Ising octahedron of six spins with a mode that stretches one bond and shortens another

With Pauli matrices X, Y, Z, and no cut-off on the quanta, whose energy is the unit,
H = h + a†a + gV(a + a†), g = 0.4,
h = 0.25(X₁ + X₂ + X₃ + X₄ + X₅ + X₆) + 0.25(Z₁Z₂ + Z₁Z₃ + Z₁Z₄ + Z₁Z₅ + Z₂Z₃ + Z₂Z₄ + Z₂Z₆ + Z₃Z₅ + Z₃Z₆ + Z₄Z₅ + Z₄Z₆ + Z₅Z₆),
V = −Z₂Z₃ + Z₅Z₆.
Enclose the lowest energy E.

Bounds are rounded outwards (lower ones down, upper ones up). Gaps come from the printed numbers.

h has the lowest level −1.967. With |A|² = A†A, dropping |a + gV|² leaves h − 0.16V² ≥ −2.349, where
V² = 2 − 2Z₂Z₃Z₅Z₆.
The bound ignores the commutators
C = [h, V] = 0.5i(Y₂Z₃ + Z₂Y₃ − Y₅Z₆ − Z₅Y₆),
D = [V, C] = −X₂ − X₃ − X₅ − X₆,
C†C = 1 + 0.5(X₂X₃ + X₅X₆) − 0.5(Y₂Z₃Y₅Z₆ + Y₂Z₃Z₅Y₆ + Z₂Y₃Y₅Z₆ + Z₂Y₃Z₅Y₆).

Eigenstates have ⟨[H, Va]⟩ = ⟨(C − V)a − gV²⟩ = 0. Adding cg times this and its adjoint turns the square into |a + g(1 − c)V − gcC|², and leaves h − g²[(1 + c²)V² − c(1 − c)D + c²C†C]. Its lowest level, a lower bound on E for any c, is at least −2.315 at c = 0.1, −2.307 at 0.15, −2.304 at 0.2, −2.306 at 0.25 and −2.314 at 0.3 (near the best of eleven values tried, 20 ms in all). For c = 0.2 the operator is
h − 0.1664V² + 0.0256D − 0.0064C†C = −0.3392 + 0.25(X₁ + X₄) + 0.2244(X₂ + X₃ + X₅ + X₆) + 0.25(Z₁Z₂ + Z₁Z₃ + Z₁Z₄ + Z₁Z₅ + Z₂Z₃ + Z₂Z₄ + Z₂Z₆ + Z₃Z₅ + Z₃Z₆ + Z₄Z₅ + Z₄Z₆ + Z₅Z₆) − 0.0032(X₂X₃ + X₅X₆) + 0.0032(Y₂Z₃Y₅Z₆ + Y₂Z₃Z₅Y₆ + Z₂Y₃Y₅Z₆ + Z₂Y₃Z₅Y₆) + 0.3328Z₂Z₃Z₅Z₆.

The adiabatic bound works with the coordinate q = (a + a†)/2 instead. The zero-point energy of an oscillator of frequency κ gives a†a ≥ (1 − κ²)q² − (1 − κ)/2, and what is left can be minimized at each q. The lowest level of h + 0.8qV is concave in q, so it lies above its chords, and its slope is at most 1.6 in size. At q = 0, ±0.2, …, ±1 it is at least −1.967, −2.036, −2.216, −2.46, −2.736, −3.027. With κ = 0.35 the worst piece is −1.572 − 1.455q + 0.8775q² − 0.325, at q ≈ 0.829, so E ≥ −2.501. A finer grid gives −2.499 at κ = 0.35, and a coherent state at q = 0.7 gives E ≤ −2.104.

Ritz gives −2.148 with 1 quantum, −2.207 with 2 and −2.22716 with 4. From below, E ≥ x if every 64×64 pivot Fₙ = h + n − x − (n + 1)g²VFₙ₊₁⁻¹V is positive, where a completed square shows Fₙ ≥ n/2 for large n. With that and Ritz at 16 quanta, E is in [−2.2277344, −2.2277343] (80 ms). Relative to the shift from h's level (≈ 0.261) the gaps are 46% (square), 29% (commutator) and 104% (adiabatic).

uncertified means | h | V² | D | C†C
lowest level at c = 0 | −1.90 | 2.82 | 2.85 | 1.13
at c = 0.2 | −1.88 | 2.94 | 2.69 | 1.04
Ritz state, with ⟨a†a⟩ ≈ 0.30 | −1.79 | 2.95 | 2.32 | 1.38

As g varies, with the lower bounds on the left:
g | square | commutator (c) | adiabatic (κ) | E | coherent state
0.1 | −1.987 | −1.983 (0.25) | −1.997 (0.94) | [−1.979, −1.978] | −1.966
0.2 | −2.049 | −2.034 (0.25) | −2.087 (0.8) | [−2.015, −2.014] | −1.966
0.3 | −2.164 | −2.134 (0.2) | −2.248 (0.55) | [−2.090, −2.089] | −1.966
0.4 | −2.349 | −2.304 (0.2) | −2.499 (0.35) | [−2.228, −2.227] | −2.104
0.6 | −2.987 | −2.935 (0.15) | −3.270 (0.15) | [−2.841, −2.840] | −2.812
0.8 | −4.010 | −3.971 (0.1) | −4.376 (0.1) | [−3.906, −3.905] | −3.899